A moment bootstrap for the extended Hubbard model on the stacked honeycomb lattice at n = 1

Spin-½ electrons move on an infinite three-dimensional lattice with sites A and B in each cell. Each cell's bonds, with the far end's cell offset in brackets, are of two types:
  α: A–B, B–A(1,0,0), B–A(0,1,0), with t = 1, V = 1.5
  β (between layers): A–A(0,0,1), B–B(0,0,1), with t = 0.5, V = 0.75
Each site has five bonds.

  H = Σ_bonds [−t T_ij + V q_i q_j] + Σ_sites (U/2) q_i²,

with T_ij = Σ_σ (c†_iσ c_jσ + h.c.) and q_i = n_i − 1. Here U = 1. There is n = 1 electron per site, and e is the ground-state energy per site. Which families of operators raise the lower bound on e most?

Bounds on e are rounded outwards (lower ones down, upper ones up), and a tiny safety margin can shift even round values. Gaps and percentages come from the rounded bounds.

For any operators O_a, the matrix ⟨O_a† O_b⟩ is positive semidefinite. The expectation values (moments) of a ground state averaged over the symmetries of H, particle–hole included, obey this. So the least energy of all symmetric moments that do, and that have the given density, is a lower bound, which a sum of squares certifies. Sites are named by position, so B100 is site B of cell (1,0,0). The equation of motion
  [c↑(A111), H] = −[c↑(B011) + c↑(B101) + c↑(B111)] − 0.5 [c↑(A110) + c↑(A112)] + (n↓(A111) − ½) c↑(A111) + 1.5 [q(B011) + q(B101) + q(B111)] c↑(A111) + 0.75 [q(A110) + q(A112)] c↑(A111)
suggests which O to try.

Positive density matrices on single bonds, kept throughout, give e ≥ −5.4408. At that optimum the amplitudes g = ⟨c†_i↑ c_j↑⟩ around a site have Σg² = 5 × 0.4773² ≈ 1.139, above Pauli's limit ⟨n↑⟩(1 − ⟨n↑⟩) = 0.500 × 0.500 ≈ 0.250. Operators are taken from windows: those of radius 0 to 2, counted in bonds, around the sites A000 A001 hold 2, 10 and 30 sites. Taking as O every c_i and c†_i in the largest window gives −4.0793. That optimum has Σg² = 3 × 0.2508² + 2 × 0.1216² ≈ 0.218. The site is empty, spin up, spin down or doubly occupied with probabilities 0.466, 0.034, 0.034 and 0.466, for which Cauchy–Schwarz allows 0.034(√0.466 + √0.466)² ≈ 0.063, so no state has these moments. Adding b_iσ = (2n_i,−σ − 1)c_iσ gives −3.4244. With windows of radius 0, 1 and 2 this bound is −5.4408, −3.5001 and −3.4244.

Upper bounds come from trial states. Uncorrelated sites, filled at random so as to minimize just the on-site terms, have energy 0. A Hartree–Fock state in a doubled cell (densities that differ by up to 1.86 on equivalent sites) gives e ≤ −2.8496. Separate rods holding 7/10 of the bonds, in matrix-product states of bond dimension 50, give e ≤ −2.7407. A gap is the distance from a lower bound to −2.8496, relative to the energy 2.8496 gained over the uncorrelated sites.

Each round now tries every remaining family and keeps the best. One-site operators fill the window of radius 2, and the others that of radius 1, which has 12 bonds. Here a pair i, j is a bond; a triple i, j, k is any three connected sites; l is two bonds from i; S is the spin. Adjoints and all spin components are included. The 4-site ρ is the density matrix of the sites A000 B000 A001 B001. A ground state also has ⟨[H, O]⟩ = 0, which is tried for number-conserving O of low degree whose equation needs no new moments. Trials above a size limit were skipped. Each entry is the rise of the rounded lower bound, in percent of the distance 0.5748 from −3.4244 to the upper bound, and 0 stands for anything under 0.05.
family | new moments at first | round 1 | round 2 | round 3 | round 4
{n_i, n_i², S_i, c†_i c_j} | 125 | 39.5 | 6.0 | 7.0 | kept
{c_i c_i, c_i c_j} | 44 | 0 | 0 | 0 | 0
q_i c_j | 59 | 79.1 | kept | kept | kept
S_i c_j | 72 | 15.7 | 5.1 | 4.8 | 0.3
c†_i c_j c_j | 58 | 5.9 | 3.8 | 4.3 | 0.3
S_i S_j | 27 | 0 | 0 | 0 | 0
S_i b_j | 72 | 15.3 | 0.7 | 2.3 | 0.1
c†_i c_j c_k | 687 | 2.4 | 7.1 | kept | kept
c_i c_l | 49 | 0 | 0 | 0 | 0
S_i c_l | 163 | 0.1 | 0.6 | not tried | not tried
4-site ρ | 160 | 13.0 | 0.5 | 0.2 | 0
⟨[H, O]⟩ = 0 | 0 | no equations | no equations | 1.9 | 0
Once q_i c_j is in, the gain from c†_i c_j c_k grows from 2.4% to 7.1%. Once c†_i c_j c_k is in, the gain from ⟨[H, O]⟩ = 0 grows from 0% to 1.9%. Most of what {n_i, n_i², S_i, c†_i c_j} offered in round 1 is also supplied by q_i c_j. Most of what S_i b_j offered in round 1 is also supplied by q_i c_j.

In the ladder each row adds to those above it. The last columns are some uncertified means at one optimum. Sums and limits use their unrounded values.
added | moments | largest matrix | seconds for this solve alone | lower bound | gap | q_i² | T_ij on α | q_i q_j on α | T_ij on β | q_i q_j on β | Σg² | its Cauchy–Schwarz limit
bonds only | 13 | 4 | <0.1 | −5.4408 | 91% | 0.649 | 1.909 | −0.649 | 1.909 | −0.649 | 1.139 | 0.228
c_i | 25 | 30 | <0.1 | −4.0793 | 43% | 0.933 | 1.003 | −0.933 | 0.486 | −0.933 | 0.218 | 0.063
b_i | 48 | 60 | <0.1 | −3.4244 | 20% | 0.800 | 0.834 | −0.800 | 0.347 | −0.800 | 0.146 | 0.160
q_i c_j | 107 | 84 | 0.1 | −2.9700 | 4.2% | 0.903 | 0.521 | −0.854 | 0.215 | −0.815 | 0.057 | 0.087
c†_i c_j c_k | 862 | 240 | 5 | −2.9290 | 2.8% | 0.912 | 0.499 | −0.857 | 0.199 | −0.813 | 0.052 | 0.080
{n_i, n_i², S_i, c†_i c_j} | 938 | 240 | 5 | −2.8885 | 1.4% | 0.919 | 0.448 | −0.867 | 0.190 | −0.839 | 0.042 | 0.075
S_i c_j | 1088 | 264 | 8 | −2.8865 | 1.3% | 0.920 | 0.444 | −0.869 | 0.189 | −0.842 | 0.041 | 0.074
all the others at once | 2018 | 352 | 23 | −2.8839 | 1.2% | 0.920 | 0.442 | −0.869 | 0.183 | −0.845 | 0.041 | 0.074
A spin with five neighbours has Σ_j S_i·S_j ≥ −1.75. In the row 'b_i', a site holds a spin with probability 0.200, which allows −0.350, yet the sum is −0.393. The later rows respect this to 0.01.

From the bound −2.8865 after round 4, leaving out q_i c_j costs 0.0345; {n_i, n_i², S_i, c†_i c_j} costs 0.0150; c_i costs 0.0080; c†_i c_j c_k costs 0.0022; S_i c_j costs 0.0020; b_i costs 0.0009.

The gap 0.0343 of the best bound splits among the terms of H by the difference of their uncertified means:
term | coefficient per site | mean in the bound | in the best trial state | part of the gap
q_i² | 0.5 | 0.9200 | 0.9324 | 0.006
T_ij on α bonds | −1.5 | 0.4418 | 0.3933 | 0.073
q_i q_j on α bonds | 2.25 | −0.8694 | −0.8842 | −0.033
T_ij on β bonds | −0.5 | 0.1832 | 0.1704 | 0.006
q_i q_j on β bonds | 0.75 | −0.8446 | −0.8684 | −0.018

Result: −2.8839 ≤ e ≤ −2.8496, a gap of 1.2%.